Stark shift of 1-methylaziridine at 120 kV/cm

Treat 1-methylaziridine (SMILES CN1CC1) as a rigid rotor with principal axes a, b and c, ignoring nuclear spin and any torsion or inversion (whose tunnelling can average away a component of a real dipole). Its calculated dipole (B3LYP/def2-SVPD) is 0.07 D along the a axis and 1.15 D along the c axis. With no angular momentum about the field, a state is a function of the field's direction n = (x, y, z) in the frame (a, b, c). In GHz, with its rounded rotational constants, a coupling of 0.5034 per D·kV/cm and L = −i n×∇ on the unit sphere,

H = 16.6 L_x² + 7.15 L_y² + 6.06 L_z² − 4.2x − 69.5z.

Bound its lowest eigenvalue E, and how well 120 kV/cm orients the dipole. All claims are about this model, not about experiment.

Bounds, including derived ones and any figure marked "at least", are rounded outwards (lower ones down, upper ones up), and the field term's minimum is rounded down. Gaps and percentages come from the printed bounds.

The field term alone gives E ≥ −69.6268. To use the kinetic energy, take Barta's bound E ≥ min Hψ/ψ with ψ = exp(k·n). The linear part of this local energy is (13.21k_x − 4.2)x + (23.75k_z − 69.5)z, when k_y = 0, and the rest is −16.6(n×k)_x² − 7.15(n×k)_y² − 6.06(n×k)_z². Cancelling the linear part, with k ≈ (0.318, 0, 2.93), proves E ≥ −143, worse than before. The better choice k = (0.1, 0, 1.26) has

Hψ/ψ ≈ −2.879x − 39.575z − 11.351x² + 1.802xz − 26.415y² − 0.072z².

Add 26.42(x² + y² + z² − 1), which is zero, and complete the squares:

15.07(x + 0.05979z − 0.09553)² + 0.00524y² + 26.29(z − 0.7493)² − 41.319.

Done in exact fractions, this gives E ≥ −41.32.

From above, k = (0.1, 0, 1.7) has |⟨n⟩| = coth 2|k| − 1/(2|k|) = 0.708594, with |k| = 1.70294, and energy (0.708594/1.70294)(6.605·0.1² + 11.875·1.7² − 4.2·0.1 − 69.5·1.7). Hence E ≤ −35.02.

For a convergent ladder, keep the spherical harmonics up to J, and within the rest replace the field term by its minimum, about −69.6268. That lowers H and leaves only shell J + 1 coupled; higher shells lie above 6.06(J + 2)(J + 3) − 69.6268. At J = 0 the coupled levels solve E = −4.2²/[3(−56.42 − E)] − 69.5²/[3(−45.88 − E)], the rest of shell 1 lies at −46.97, and the bound is the least of all these.

J | lower | Ritz (upper) | gap/|E| | time
0 | −70 | 0 | 197% | 5 ms
1 | −47 | −30 | 48% | 6 ms
2 | −35.95 | −35.01 | 2.7% | 6 ms
3 | −35.481 | −35.452 | 0.082% | 7 ms
4 | −35.47110 | −35.47058 | 0.0015% | 7 ms
5 | −35.470970 | −35.470963 | 2.0×10⁻⁵% | 8 ms
6 | −35.470969 | −35.470968 | 2.8×10⁻⁶% | 10 ms

So the exponentials miss E by 16% from below and 1.3% from above, and the ladder passes them at J = 2 and J = 3. Second-order perturbation theory, −(4.2²/13.21 + 69.5²/23.75)/3 = −68.2, is too low by at least 32. Harmonic libration about the field, with quanta 31.55 and 48.02, gives half their sum less 69.6268, or −29.84, too high by at least 5.6. Taken alone, the dipole along a gives [−0.43469, −0.43468] and the dipole along c gives [−35.354, −35.353]; their sum is too low by at least 0.31.

E is concave in the field, and its slope against the relative field is −√(4.2² + 69.5²)⟨cos⟩, for the angle between dipole and field. At 118.8 and 121.2 kV/cm it is at least −34.977 and −35.9661, against at most −35.4709 midway. So (−34.977 + 35.4709)/0.01 ≤ √(4.2² + 69.5²)⟨cos⟩ ≤ (−35.4709 + 35.9661)/0.01, and for 1-methylaziridine ⟨cos⟩ lies in [0.7093, 0.7113]. The last Ritz state has ⟨n⟩ = (0.056, 0, 0.708), uncertified, for a dipole along (0.06, 0, 0.998). The next eigenvalue of this H, 13.21 above E without a field, lies in [−7.076858, −7.076856] by the last row's matrices, which is 28.3941 to 28.3942 above it.

Gaps and ratios use the printed bounds unless stated. Intermediate decimals and uncertified values are each rounded from full precision. The comparisons with E use the table's best bounds, which are tighter than the worked exponentials'.